Contact forces on a line: energy bounds for AAAABC with masses 1 : 1 : 1

Particles on a continuous line, at zero total momentum, have H = Σpᵢ²/2mᵢ − Σgᵢⱼ δ(xᵢ − xⱼ), with ħ = 1, masses m_A = 1, m_B = 1 and m_C = 1, and couplings g_AA = 0, g_AB = 2, g_AC = 1 and g_BC = 1. Like particles are bosons. Bound the bottom E of the spectrum of AAAABC, and test its stability.

Bounds given as decimals are rounded outwards (lower ones down, upper ones up), and decimal values of ε down. Percentages come from the printed numbers.

Pairs. If the kinetic energy is shared out as Σaᵢⱼpᵢⱼ², with pᵢⱼ conjugate to xᵢ − xⱼ, each attractive pair contributes at least −g²/4a. With μ the reduced mass, the naive a = 1/(10μ) drops the pairs' overall motion, and Hall and Post's a = (mᵢ + mⱼ)/(2μΣm) does not. Their optimized version also mixes spectators' momenta into each pᵢⱼ (particles are numbered alphabetically). Percentages are gaps to the best upper bound, relative to its size.
The attractive pairs AB, AC and BC get a = (1/5, 1/5, 1/5) and E ≥ 4 × (−5) + 4 × (−5/4) − 5/4 = −105/4 (238%), or a = (1/3, 1/3, 1/3) and E ≥ 4 × (−3) + 4 × (−3/4) − 3/4 = −63/4 (103%). With p₁₅ = (p₁ − p₅)/2 − (13/57)(p₂ + p₃ + p₄) − (17/114)p₆, p₁₆ = (p₁ − p₆)/2 − (13/140)(p₂ + p₃ + p₄) − (1/35)p₅ and p₅₆ = (p₅ − p₆)/2 + (13/106)(p₁ + p₂ + p₃ + p₄), the shares can be a = (0.68979, 0.38209, 0.32063), rounded down, and E ≥ −9.196 (18%).

Orderings. Cut space into the orderings of the particles, and split each contact's g into shares y and y′ for the two orderings that meet there. In one ordering, give the particles numbers u that step up by y from left to right. Completing the squares |∂ᵢΨ + 2mᵢuᵢΨ|², with Σmu shifted to 0, absorbs those shares and leaves the energy ε = −2[Σmu² − (Σmu)²/Σm], so E ≥ min ε. One choice is y = g/2. Another is Barta's, 2mᵢuᵢ = −∂ᵢ ln ψ for ψ = exp(−Σκᵢⱼ|xᵢ − xⱼ|) with κ = μg, and then ε is ψ's local energy. Mirror images are counted together.
Here κ = 0 (AA), 1 (AB), 1/2 (AC) and 1/2 (BC).
ordering | ε for y = g/2 | 2mu from ψ | its ε
AAAABC | −53/12 | −3/2, −3/2, −3/2, −3/2, 7/2, 5/2 | −55/4
AAAACB | −7/4 | −3/2, −3/2, −3/2, −3/2, 3/2, 9/2 | −63/4
AAABAC | −149/12 | −3/2, −3/2, −3/2, 3/2, 1/2, 5/2 | −31/4
AAABCA | −31/4 | −3/2, −3/2, −3/2, 3/2, 3/2, 3/2 | −27/4
AAACAB | −77/12 | −3/2, −3/2, −3/2, 1/2, −1/2, 9/2 | −55/4
AAACBA | −77/12 | −3/2, −3/2, −3/2, 1/2, 5/2, 3/2 | −31/4
AABAAC | −47/4 | −3/2, −3/2, −1/2, 1/2, 1/2, 5/2 | −23/4
AABACA | −197/12 | −3/2, −3/2, −1/2, 1/2, 3/2, 3/2 | −19/4
AABCAA | −101/12 | −3/2, −3/2, −1/2, 1/2, 3/2, 3/2 | −19/4
AACAAB | −23/4 | −3/2, −3/2, −1/2, −1/2, −1/2, 9/2 | −51/4
AACABA | −173/12 | −3/2, −3/2, −1/2, −1/2, 5/2, 3/2 | −27/4
ABAAAC | −101/12 | −3/2, −5/2, 1/2, 1/2, 1/2, 5/2 | −31/4
ABAACA | −47/4 | −3/2, −5/2, 1/2, 1/2, 3/2, 3/2 | −27/4
ACAAAB | −53/12 | −3/2, −3/2, −1/2, −1/2, −1/2, 9/2 | −51/4
BAAAAC | −29/12 | −9/2, 1/2, 1/2, 1/2, 1/2, 5/2 | −55/4
Halving is limited by AABACA, where u = (0, 0, 1, 2, 5/2, 3) and E ≥ −2[81/4 − (17/2)²/6] = −197/12 (111%). Barta's choice is limited by AAAACB, and gives E ≥ −63/4 (103%).

Best shares. Maximizing min ε, with y + y′ ≥ g at each contact, is a convex problem, whose solution is rounded here. The last column compares its multipliers with the orderings' probabilities in the best one-term trial state, each rounded so that they add up to 1.
ordering | y | ε | probability
AAAABC | 0, 0, 0, 1.76, −0.05 | −8.030 | 0.059 / 0.045
AAAACB | 0, 0, 0, 1.09, 1.05 | −8.058 | 0.042 / 0.028
AAABAC | 0, 0, 1.18, 0.24, 0.63 | −8.016 | 0.071 / 0.071
AAABCA | 0, 0, 1.34, 0.21, 0.37 | −8.057 | 0.081 / 0.090
AAACAB | 0, 0, 0.74, −0.09, 1.66 | −8.050 | 0.052 / 0.037
AAACBA | 0, 0, 0.85, 0.79, 0.34 | −8.005 | 0.071 / 0.075
AABAAC | 0, 0.64, 0.82, 0, 0.74 | −7.967 | 0.073 / 0.082
AABACA | 0, 0.75, 0.66, 0.39, 0.26 | −7.989 | 0.086 / 0.104
AABCAA | 0, 0.86, 0.5, 0.61, 0 | −8.054 | 0.085 / 0.101
AACAAB | 0, 0.44, 0.26, 0, 1.73 | −8.080 | 0.057 / 0.043
AACABA | 0, 0.51, 0.15, 1.14, 0.27 | −7.974 | 0.079 / 0.086
ABAAAC | 0.14, 1.36, 0, 0, 0.8 | −8.065 | 0.065 / 0.070
ABAACA | 0.21, 1.25, 0, 0.49, 0.2 | −8.041 | 0.079 / 0.089
ACAAAB | 0.16, 0.56, 0, 0, 1.79 | −7.986 | 0.056 / 0.044
BAAAAC | 1.86, 0, 0, 0, 0.84 | −7.984 | 0.044 / 0.035
So E ≥ −8.080, and with six decimals in y, E ≥ −8.023 (3.2%, 0.1 s).

Upper bounds. The state exp(−Σ c × gap between neighbours) is continuous if each rate c depends only on the two groups that the gap separates, and an ordering then has weight Π1/c, as does its mirror image.
Barta's ψ has c = 3/2 (A|AAABC), 9/2 (B|AAAAC), 5/2 (C|AAAAB), 3 (AA|AABC), 4 (AB|AAAC), 3 (AC|AAAB), 6 (BC|AAAA), 9/2 (AAA|ABC) and 7/2 (AAB|AAC), and the weighted mean of its ε gives E ≤ −7.423. Rates (1.9, 3.8, 2.4, 3.4, 4, 3.3, 5.3, 4.5, 3.9) give −7.718, and a sum of six such terms gives −7.774 (12 s).

Result. The same method bounds the fragments, whose energies are the break-up thresholds. For the whole cluster, −8.023 ≤ E ≤ −7.774. The thresholds obey E(AAABC) ≥ −5.836, E(AAAAB) ≥ −4.669, E(AABC) + E(AA) ≥ −3.775 and E(AAAB) + E(AC) ≥ −3.625, and the rest are no lower than the last, so AAAABC is stable by at least 1.9.